A ladder of bounds on the lowest ¹Σg⁺, ³Σu⁺ and ¹Σu⁺ levels of BeHe₂⁶⁺ (line, R = 0.6 bohr)

Two electrons move in the continuum around fixed nuclei: He(1), Be and He(2) lie on a line in that order, with spacing R, where R = 0.6. In atomic units Ĥ = h₁ + h₂ + 1/r₁₂, with h = −∇²/2 − 2/r_He(1) − 4/r_Be − 2/r_He(2). Energies omit the nuclear repulsion, 2·8/0.6 + 4/1.2 = 30. The point group is D∞h, of whose rotations about the z axis only multiples of 45° are used to sort the states. In each of the sectors ¹Σg⁺ (totally symmetric), ³Σu⁺ (transforming like z) and ¹Σu⁺, the levels are E₀ ≤ E₁ ≤ …, with each multiplet counted once. Enclose E₀.

Bounds are rounded outwards (lower ones and ρ down, upper ones up). Percentage gaps come from the printed numbers.

The simplest bound unites the centres. With the hydrogen-like g_A = −∇²/2 − 8/r_A, h = (1/4)g_He(1) + (1/2)g_Be + (1/4)g_He(2), so dropping the repulsion and filling each g's shells gives at least −64 for singlets (1s²) and −40 for triplets (1s 2s). The states of h below −1.59 are counted by the eigenvalues above 1 of its Birman–Schwinger kernel. Expanding that in 1950 Sturmians, with a bound on the rest, shows that eigenvalue number 31 is at most 0.93, so there are only 30: 6×σg + 4×σu + 4×πu + 2×πg + 2×δg + δu + φu. Gaussian orbitals |i⟩ approximate those, and 3×σg + πg + 2×πu + δg + 2×σu more allow for correlation. Bounds on their residuals prove h ≥ Σ eᵢ|i⟩⟨i| − 1.59(1 − P), where P projects on all 43. These are the main ones used below, with their radius about the centre of charge, their mean inverse distance from each kind of centre (which shows where they sit) and their e:

orbital | √⟨r²⟩ | ⟨1/r_He(1)⟩ | ⟨1/r_Be⟩ | e
1σg | 0.413 | 1.71 | 4.07 | −14.654
1σu | 0.768 | 1.98 | 1.62 | −8.338
2σg | 1.03 | 1.38 | 1.76 | −6.068
3σg | 1.3 | 1.10 | 0.97 | −4.108
2σu | 1.8 | 0.81 | 0.77 | −3.476
4σg | 2.2 | 0.63 | 0.78 | −2.891
3σu | 2.2 | 0.57 | 0.54 | −2.096
4σu | 3.2 | 0.45 | 0.45 | −1.944

¹Σg⁺ has 9·10/2 (σg⊗σg) + 6·7/2 (σu⊗σu) + 6·7/2 (πu⊗πu) + 3·4/2 (πg⊗πg) + 3·4/2 (δg⊗δg) + 1·2/2 (δu⊗δu) + 1·2/2 (φu⊗φu) = 101 configurations. ³Σu⁺ has 9·6 (σg⊗σu) + 6·3 (πu⊗πg) + 3·1 (δg⊗δu) = 75 configurations. ¹Σu⁺ has 9·6 (σg⊗σu) + 6·3 (πu⊗πg) + 3·1 (δg⊗δu) = 75 configurations. Without repulsion a configuration has its bare energy, the sum of its e. A state with an electron outside P is only known to lie above −14.654 − 1.59 = −16.244, a ceiling on every bound from these orbitals. Bazley's projection restores part of the repulsion: by Cauchy–Schwarz, 1/r₁₂ is at least the operator that is (Q r₁₂ Q)⁻¹ on a set Q of configurations and 0 elsewhere, so that replacement lowers every level.

Alone in Q, a configuration is lifted by 1/⟨r₁₂⟩, which is less than its true ⟨1/r₁₂⟩, while the others stay at their bare energies. The lowest few are:

sector | configuration | bare | ⟨r₁₂⟩ | bare + 1/⟨r₁₂⟩ | ⟨1/r₁₂⟩
¹Σg⁺ | (1σg)² | −14.654 − 14.654 = −29.308 | 0.5253 | −27.40 | 2.57
¹Σg⁺ | 1σg 2σg | −14.654 − 6.068 = −20.722 | 0.9992 | −19.72 | 1.54
¹Σg⁺ | 1σg 3σg | −14.654 − 4.108 = −18.762 | 1.251 | −17.96 | 0.992
¹Σg⁺ | 1σg 4σg | −14.654 − 2.891 = −17.545 | 2.054 | −17.06 | 0.702
³Σu⁺ | 1σg 1σu | −14.654 − 8.338 = −22.992 | 0.8882 | −21.87 | 1.31
³Σu⁺ | 1σg 2σu | −14.654 − 3.476 = −18.130 | 1.712 | −17.55 | 0.707
³Σu⁺ | 1σg 3σu | −14.654 − 2.096 = −16.750 | 2.135 | −16.28 | 0.542
³Σu⁺ | 1σg 4σu | −14.654 − 1.944 = −16.598 | 3.029 | −16.27 | 0.422
¹Σu⁺ | 1σg 1σu | −14.654 − 8.338 = −22.992 | 0.7217 | −21.61 | 1.79
¹Σu⁺ | 1σg 2σu | −14.654 − 3.476 = −18.130 | 1.701 | −17.54 | 0.787
¹Σu⁺ | 1σg 3σu | −14.654 − 2.096 = −16.750 | 2.135 | −16.28 | 0.545
¹Σu⁺ | 1σg 4σu | −14.654 − 1.944 = −16.598 | 3.025 | −16.27 | 0.452

With Q made of all configurations of the lowest orbitals (34 s in all), each sector's first two levels are bounded as follows:

orbitals | size of Q in ¹Σg⁺ | E₀ ≥ | E₁ ≥ | size of Q in ³Σu⁺ | E₀ ≥ | E₁ ≥ | size of Q in ¹Σu⁺ | E₀ ≥ | E₁ ≥
1 | 1 | −27.405 | −20.722 | 0 | −22.992 | −18.130 | 0 | −22.992 | −18.130
2 | 2 | −27.381 | −20.722 | 1 | −21.867 | −18.130 | 1 | −21.607 | −18.130
4 | 3 | −27.366 | −20.722 | 1 | −21.867 | −18.130 | 1 | −21.607 | −18.130
5 | 5 | −27.274 | −19.613 | 2 | −21.830 | −18.130 | 2 | −21.602 | −18.130
8 | 9 | −27.273 | −19.608 | 4 | −21.826 | −18.130 | 4 | −21.582 | −18.130
13 | 14 | −27.262 | −19.606 | 8 | −21.803 | −17.531 | 8 | −21.540 | −17.510
18 | 29 | −27.243 | −19.558 | 18 | −21.800 | −17.526 | 18 | −21.535 | −17.506
30 | 49 | −27.231 | −19.543 | 34 | −21.791 | −17.505 | 34 | −21.520 | −17.482
37 | 67 | −27.207 | −19.525 | 46 | −21.785 | −17.501 | 46 | −21.482 | −17.474
43 | 101 | −27.032 | −19.371 | 75 | −21.727 | −17.462 | 75 | −21.370 | −17.412

For a normalized ψ of K symmetrized correlated Gaussians, λ = ⟨Ĥ⟩ is an upper bound and r = (Ĥ − λ)ψ is the residual. If λ < ρ ≤ E₁, then (Ĥ − E₀)(Ĥ − ρ) ≥ 0, which gives Temple's E₀ ≥ λ − ‖r‖²/(ρ − λ). Even with half its kinetic energy, h is certified to stay above −24. So with T the electrons' kinetic energy and any s > 0, Ĥ + c ≥ (T + s)/2 for c = 48 + s/2. Dividing the product by Ĥ + c discounts the residual's short wavelengths, and gives the weighted bound E₀ ≥ λ − μ(ρ + c)/(ρ − λ) for a certified μ ≥ 2⟨r|(T + s)⁻¹|r⟩. Both norms are rounded up far enough to cover the rounding of λ.

¹Σg⁺ has ρ = −19.371, s = 10 and c = 53:

K | λ | ‖r‖² | μ | Temple's bound | weighted bound | seconds
4 | −26.751 | 86.4 | 0.258 | −38.5 | −27.927 | 0.2
8 | −26.843 | 40.8 | 0.0657 | −32.31 | −27.139 | 0.5
16 | −26.8657 | 25.0 | 0.0122 | −30.21 | −26.9205 | 1.1
32 | −26.87014 | 9.70 | 0.00145 | −28.17 | −26.87665 | 2.4
64 | −26.870627 | 3.35 | 0.000117 | −27.318 | −26.871152 | 6.9
128 | −26.8706629 | 1.96 | 8.17×10⁻⁶ | −27.133 | −26.8706996 | 21
256 | −26.87066542 | 1.03 | 1.17×10⁻⁶ | −27.009 | −26.87067067 | 76

In the last row ρ − λ = 7.49966542, so the weighted bound subtracts 1.17×10⁻⁶·33.629/7.49966542 ≤ 0.00000525.

³Σu⁺ has ρ = −17.462, s = 10 and c = 53:

K | λ | ‖r‖² | μ | Temple's bound | weighted bound | seconds
4 | −21.547 | 60.8 | 0.308 | −36.5 | −24.227 | 0.2
8 | −21.668 | 42.0 | 0.0896 | −31.66 | −22.426 | 0.4
16 | −21.701 | 23.1 | 0.0186 | −27.16 | −21.857 | 1.0
32 | −21.7083 | 9.12 | 0.00206 | −23.86 | −21.7256 | 2.4
64 | −21.70909 | 2.90 | 0.000163 | −22.392 | −21.71046 | 6.2
128 | −21.709151 | 1.19 | 1.31×10⁻⁵ | −21.990 | −21.709261 | 20
256 | −21.7091559 | 0.671 | 1.88×10⁻⁶ | −21.868 | −21.7091717 | 75

In the last row ρ − λ = 4.2471559, so the weighted bound subtracts 1.88×10⁻⁶·35.538/4.2471559 ≤ 0.0000158.

¹Σu⁺ has ρ = −17.412, s = 10 and c = 53:

K | λ | ‖r‖² | μ | Temple's bound | weighted bound | seconds
4 | −21.119 | 63.6 | 0.323 | −38.3 | −24.220 | 0.2
8 | −21.242 | 35.3 | 0.105 | −30.46 | −22.218 | 0.4
16 | −21.283 | 20.0 | 0.0197 | −26.45 | −21.465 | 1.0
32 | −21.2903 | 10.1 | 0.00289 | −23.90 | −21.3169 | 2.5
64 | −21.29135 | 3.84 | 0.000250 | −22.282 | −21.29365 | 6.7
128 | −21.291444 | 1.29 | 1.62×10⁻⁵ | −21.624 | −21.291593 | 20
256 | −21.2914495 | 0.716 | 2.59×10⁻⁶ | −21.477 | −21.2914733 | 76

In the last row ρ − λ = 3.8794495, so the weighted bound subtracts 2.59×10⁻⁶·35.588/3.8794495 ≤ 0.0000238.

Here are the lower bounds together. In brackets is each one's gap to the best upper bound, relative to the ionization energy (the ion's ground energy, from a separate trial function, less this level's upper bound: −14.652 + 26.870 = 12.218 for ¹Σg⁺, −14.652 + 21.709 = 7.057 for ³Σu⁺, −14.652 + 21.291 = 6.639 for ¹Σu⁺).

method | ¹Σg⁺ | ³Σu⁺ | ¹Σu⁺
united centres | −64 (304%) | −40 (259%) | −64 (643%)
bare | −29.308 (20%) | −22.992 (18%) | −22.992 (26%)
Bazley, one configuration | −27.405 (4.4%) | −21.867 (2.2%) | −21.607 (4.8%)
Bazley, 43 orbitals | −27.032 (1.3%) | −21.727 (0.25%) | −21.370 (1.2%)
Temple | −27.009 (1.1%) | −21.868 (2.3%) | −21.477 (2.8%)
weighted | −26.87067067 (0.000043%) | −21.7091717 (0.00022%) | −21.2914733 (0.00036%)
E₀ ∈ | [−26.87067067, −26.87066542] | [−21.7091717, −21.7091559] | [−21.2914733, −21.2914495]

³Σu⁺ − ¹Σg⁺ is in [5.16149372, 5.16151477], and the first row whose bound on ³Σu⁺ proves that order is "bare". ¹Σu⁺ − ¹Σg⁺ is in [5.57919212, 5.57922117], and the first row whose bound on ¹Σu⁺ proves that order is "bare". Adding 30 for the centres puts ¹Σg⁺ above 3.129, at least 16.726 above separated ground-state Be²⁺ + He²⁺ + He²⁺ (at most −(4 − 5/16)² ≤ −13.597, by a screened 1s² trial function). Adding 30 for the centres puts ³Σu⁺ above 8.290, at least 18.290 above separated ground-state Be³⁺ + He⁺ + He²⁺ (−8 − 2 = −10). The lowest triplet is ³Σu⁺, as the same methods give ³Σg⁺ ≥ −19.648, ³Πu ≥ −19.563, ³Πg ≥ −17.442 and at least −17.162 in every other sector. The last trial functions have these means, which are not bounds (Σ runs over the electrons, and equivalent centres are averaged):

state | kinetic energy | r₁₂ | 1/r₁₂ | Σ1/r_He(1) | Σ1/r_Be
¹Σg⁺ | 14.995 | 0.577 | 2.304 | 3.431 | 7.612
³Σu⁺ | 13.751 | 0.928 | 1.251 | 3.647 | 5.531
¹Σu⁺ | 13.777 | 0.795 | 1.605 | 3.564 | 5.604